14 s and d bosons between the U(5), O(6) and SU(3) limits: the lowest L = 0 level

In the interacting boson model of a nucleus, 14 bosons occupy one s and five d states. With n_d the number of d bosons, d̃_m = (−1)^m d_(−m) and T_k = [d† × d̃] coupled to rank k,
H = 50 n_d − Q·Q + 5 T₄·T₄, Q = d†s + s†d̃ − 0.2 (√7/2) T₂,
in units of the quadrupole strength. Bound E, the lowest energy with angular momentum L = 0.

After allowing for any numerical error, bounds are rounded outwards (lower ones down, upper ones up), and gaps come from the printed numbers. In the pair matrices, diagonal elements are rounded down, and the others away from zero.

Q = 0.8 Q′ + 0.2 Q″ mixes generators of O(6) and SU(3), so Q·Q = 0.8 Q′·Q′ + 0.2 Q″·Q″ − 0.28 T₂·T₂. In the labels σ of O(6) and τ of O(5), Q′·Q′ = σ(σ + 4) − τ(τ + 3), while Q″·Q″ = C/2 − 3L(L + 1)/8 with the SU(3) Casimir C = λ² + μ² + λμ + 3λ + 3μ, and T₂·T₂ = [4n_d(n_d + 5) − 4τ(τ + 3) + L(L + 1)]/14. Also T₄·T₄ = 18n_d(n_d + 5)/35 − [3τ(τ + 3) + L(L + 1)]/14. So at L = 0, H = f − 0.8 σ(σ + 4) − 0.1 C, with f = (2214/35) n_d + (464/175) n_d² − (123/350) τ(τ + 3), and E is at least the sum of the parts' minima. This L allows τ = 0, 3, 6, 9, 12 with n_d = τ, τ + 2, …, and f is least at n_d = 0, τ = 0. With σ ≤ 14 and C ≤ 28·31 (at λ = 28, μ = 0), E ≥ 0 − 201.6 − 86.8 ≥ −288.40. The first two parts both conserve τ, and together are tridiagonal in n_d, since σ(σ + 4) = 14·18 − P†P with P = d̃·d̃ − s². At τ = 0 the diagonal is (−56, 49.12, 32944/175, 63244/175, 99496/175, 5668/7, 189856/175, 1394.08) and the off-diagonal −0.8·(√1820, √3696, √4860, √4928, √3900, √2160, √476), with no eigenvalue below −66.94. Next, τ = 3 has none below 83.97, τ = 6 none below 293.40 and τ = 9 none below 558.25, nor does the remaining τ. So E ≥ −66.94 − 86.8 ≥ −153.74.

H is also a sum over 91 pairs, once one-body terms are shared among 13 partners. On the pair states (s², d²) of spin 0, (sd, d²) of spin 2 and d² of spin 4, the pair Hamiltonian, rounded so that its lowest eigenvalues can only fall, is [−0.7693, −4.4722; −4.4722, 26.7723], [2.0715, 0.7484; 0.7484, 14.0851] and 9.0151, with lowest eigenvalues ≥ −1.4773, 2.025 and 9.0151. So E ≥ 91·(−1.4773) ≥ −134.44. Fixing ⟨L·L⟩ = 0 gives −114.63. That optimum is no state, since its unrounded moments give ⟨|d†s − s†d̃|²⟩ ≈ −18 and ⟨T₃·T₃⟩ ≈ −2.2.

Squares of one-body operators can't be negative, so they can be subtracted from H first, as can any multiple of L·L, which vanishes in this sector. The best choice, rounded, is O₁†·O₁ + 8.2029 T₃·T₃ + 0.69681 L·L, with O₁ = −0.3176 d†s + 1.2486 s†d̃ + 0.3163 (√7/2) T₂. The pair matrices become [−0.8469, −2.6987; −2.6987, 55.0752], [−0.9656, 0.1975; 0.1975, 2.5396] and −0.9768, with lowest eigenvalues ≥ −0.9769, −0.9767 and −0.9768. So E ≥ 91·(−0.9769) ≥ −88.90. Unrounded, the bound is −88.89. Reoptimized, it falls to −99.74 without the squares of rank 2 and −89.07 without T₃·T₃, while any other one kind can be left out to these digits.

The lowest L = 0 states of the three symmetry limits, and diagonalization (588 states), give upper bounds. The relaxations' moments are uncertified.
source | bound on E | ⟨n_d⟩ | ⟨n_d²⟩ | ⟨Q·Q⟩ | ⟨T₄·T₄⟩
U(5) vibrator | ≤ −69.99 | 0 | 0 | 70.00 | 0
O(6) γ-soft rotor | ≤ 232.66 | 6.07 | 40.73 | 253.42 | 36.55
SU(3) rotor | ≤ 515.89 | 8.99 | 84.12 | 246.88 | 62.68
diagonalization | ≤ −88.56 | 0.36 | 0.82 | 113.37 | 1.35
with squares (30 ms) | ≥ −88.89 | 0.38 | 0.86 | 115.00 | 1.42
pairs and L·L (20 ms) | ≥ −114.63 | 0.37 | 5.14 | 155.66 | 4.53
So −88.89 ≤ E ≤ −88.56, with the lower bound from the unrounded squares, which aren't printed. Relative to the quadrupole energy 113.37, the gaps are 176% for the separate Casimirs, 57% for the tridiagonal bound, 23% for pairs with ⟨L·L⟩ fixed and 0.29% with squares.

Two lower bounds and the upper bound, for even L up to 8:
L | tridiagonal | with squares | E ≤
0 | −153.74 | −88.89 | −88.56
2 | −111.91 | −82.59 | −51.99
4 | −65.16 | −67.45 | −10.17
6 | −13.84 | −43.63 | 36.43
8 | 41.83 | −11.14 | 87.51
E(2) − E(0) lies between 5.97 and 36.90, and the ratio [E(4) − E(0)]/[E(2) − E(0)] between 0.63 and 13.14.